One electron on the bare nuclei of CH₄FPS (SMILES FC(P)S)

The 8 nuclei of CH₄FPS are fixed by this idealized Z-matrix, in bohr and degrees:
F1
C2 F1 2.55
P3 C2 3.4 F1 98
S4 C2 3.35 F1 111 P3 110
H5 C2 2.05 F1 111 P3 −120
H6 P3 2.65 C2 97 F1 45
H7 P3 2.65 C2 97 F1 −50
H8 S4 2.55 C2 95 F1 −50
One nonrelativistic electron in ℝ³ has H = −½Δ − Σ Zᵢ/rᵢ in atomic units. We enclose the deepest levels of this ion, CH₄FPS⁴⁹⁺.

Bounds are rounded outwards (lower ones down, upper ones up). Percentages come from the printed numbers.

Near a nucleus Z, the other 7 attract by Φ + U₁ + U₂ + …, where the multipole Uₗ has the angular mean square (Mₗrˡ)²/(2l+1), so M₁ is the field. Its 1s level should be near e = −Z²/2 − Φ. Distances are shown rounded, but all sums use them unrounded.
F1: Φ = 6/2.55 + 15/4.53 + 16/4.88 + 1/3.80 + 1/4.53 + 1/4.62 + 1/4.95 ≈ 9.846, so e ≈ −50.346. The fields, 0.92 from C2, 0.73 from P3, 0.67 from S4, 0.069 from H5 and 3 more, combine to M₁ = 2.13; M₂ = 0.470 and M₃ = 0.135.
P3: Φ = 9/4.53 + 6/3.4 + 16/5.37 + 1/4.64 + 2×1/2.65 + 1/5.26 ≈ 7.893, so e ≈ −120.393. The fields, 0.55 from S4, 0.52 from C2, 0.44 from F1, 0.14 from H6 and 3 more, combine to M₁ = 1.42; M₂ = 0.225 and M₃ = 0.063.
S4: Φ = 9/4.88 + 6/3.35 + 15/5.37 + 1/4.62 + 1/5.72 + 1/7.42 + 1/2.55 ≈ 7.345, so e ≈ −135.345. The fields, 0.53 from C2, 0.52 from P3, 0.38 from F1, 0.15 from H8 and 3 more, combine to M₁ = 1.42; M₂ = 0.249 and M₃ = 0.061.

Cutting space into disjoint balls and their exterior, with Neumann conditions, lowers every level. For a nucleus alone in a ball of radius d, the slopes of hydrogen's regular s and p solutions at Zd give floors, in units of Z²: S (d = 0.9) has its first two levels above −0.501×256 and −0.127×256; P (d = 1) has its first two levels above −0.501×225 and −0.126×225; F (d = 1.1) has its first two levels above −0.501×81 and −0.142×81; C (d = 0.7) has no level under −0.522×36; H (d = 0.5) has no level under −3.056. In S4's ball the others attract by at most Σ Z/(distance − 0.9) ≈ 9/3.98 + 6/2.45 + 15/4.47 + 1/3.72 + 1/4.82 + 1/6.52 + 1/1.65, which rounds up to 9.3. The exterior's potential is harmonic, so it is lowest on some ball's surface. For each ball, here are that attraction, the floors under its first two levels, and the floor under the potential on its surface.
ball | others | first | second | surface
F1 | 14.0 | −54.6 | −25.6 | −22.2
C2 | 18.0 | −36.8 | – | −26.6
P3 | 10.5 | −123.3 | −38.9 | −25.5
S4 | 9.3 | −137.6 | −41.9 | −27.1
H8 (the worst H) | 15.1 | −18.2 | – | −17.1
So at most 3 levels lie under ρ = −41.9, set by S4's second level, and the ground energy is at least −137.6, against −1250 for the united atom. The balls tried give no ρ a full hartree above the 1s levels of C, so those aren't enclosed.

With that count, Temple's lower bound lies about σ²/(−41.9 − e) under the energy of a trial function with variance σ². A plain 1s has σ² ≈ M₁²/Z² + 9M₂²/2Z⁴ + 45M₃²/Z⁶. The factor 1 + Σ Uₗ(1/(lZ²) + r/((l+1)Z)), over l ≤ L, cancels those multipoles and gains about 9M₁²/4Z⁴ + 15M₂²/2Z⁶ + 525M₃²/8Z⁸.
F1: σ² ≈ 2.13²/81 + 0.470²/1458 + 0.135²/11810 ≈ 0.056, and with every remainder bounded it is at most 0.056, costing 0.056/8.45 = 0.0066. Polarizing gains 0.0016 + 3.1×10⁻⁶ + 2.8×10⁻⁸, and leaves σ² ≤ 0.00024, 2.1×10⁻⁵, 1.8×10⁻⁵ for L = 1, 2, 3.
P3: σ² ≈ 1.42²/225 + 0.225²/11250 + 0.063²/253125 ≈ 0.0090, and with every remainder bounded it is at most 0.0090, costing 0.0090/78.5 = 0.00011. Polarizing gains 9.0×10⁻⁵ + 3.3×10⁻⁸ + 1.0×10⁻¹⁰, and leaves σ² ≤ 5.2×10⁻⁶, 7.6×10⁻⁸, 5.8×10⁻⁸ for L = 1, 2, 3.
S4: σ² ≈ 1.42²/256 + 0.249²/14564 + 0.061²/372827 ≈ 0.0079, and with every remainder bounded it is at most 0.0080, costing 0.0080/93.4 = 8.6×10⁻⁵. Polarizing gains 6.9×10⁻⁵ + 2.8×10⁻⁸ + 5.7×10⁻¹¹, and leaves σ² ≤ 4.8×10⁻⁶, 4.6×10⁻⁸, 3.5×10⁻⁸ for L = 1, 2, 3.

Lehmann's method treats the 3 functions together: if (H−λ)(H−ρ) is negative on the span of m of them, m levels lie between λ and ρ. Terms between sites are bounded by Cauchy–Schwarz. This and Ritz's upper bounds take 0.3 s of interval arithmetic. The table has each level's enclosure without polarization, its widths before rounding as L grows, and the best enclosure.
level | near | L=0 | widths at L=1, 2, 3 | best | width/Φ
1 | S4 | [−135.345082, −135.344996] | 5×10⁻⁸, 5×10⁻¹⁰, 3×10⁻¹⁰ | [−135.345066270, −135.345066269] | 1×10⁻⁸%
2 | P3 | [−120.39291, −120.39278] | 7×10⁻⁸, 9×10⁻¹⁰, 6×10⁻¹⁰ | [−120.392876912, −120.392876910] | 3×10⁻⁸%
3 | F1 | [−50.3531, −50.3463] | 3×10⁻⁵, 2×10⁻⁶, 2×10⁻⁶ | [−50.347948, −50.347945] | 3×10⁻⁵%

To more digits F1's e is in [−50.3463896, −50.3463895], so level 3 lies between 0.00155 and 0.00156 below it. The balls' −137.6 was 1.7% too low.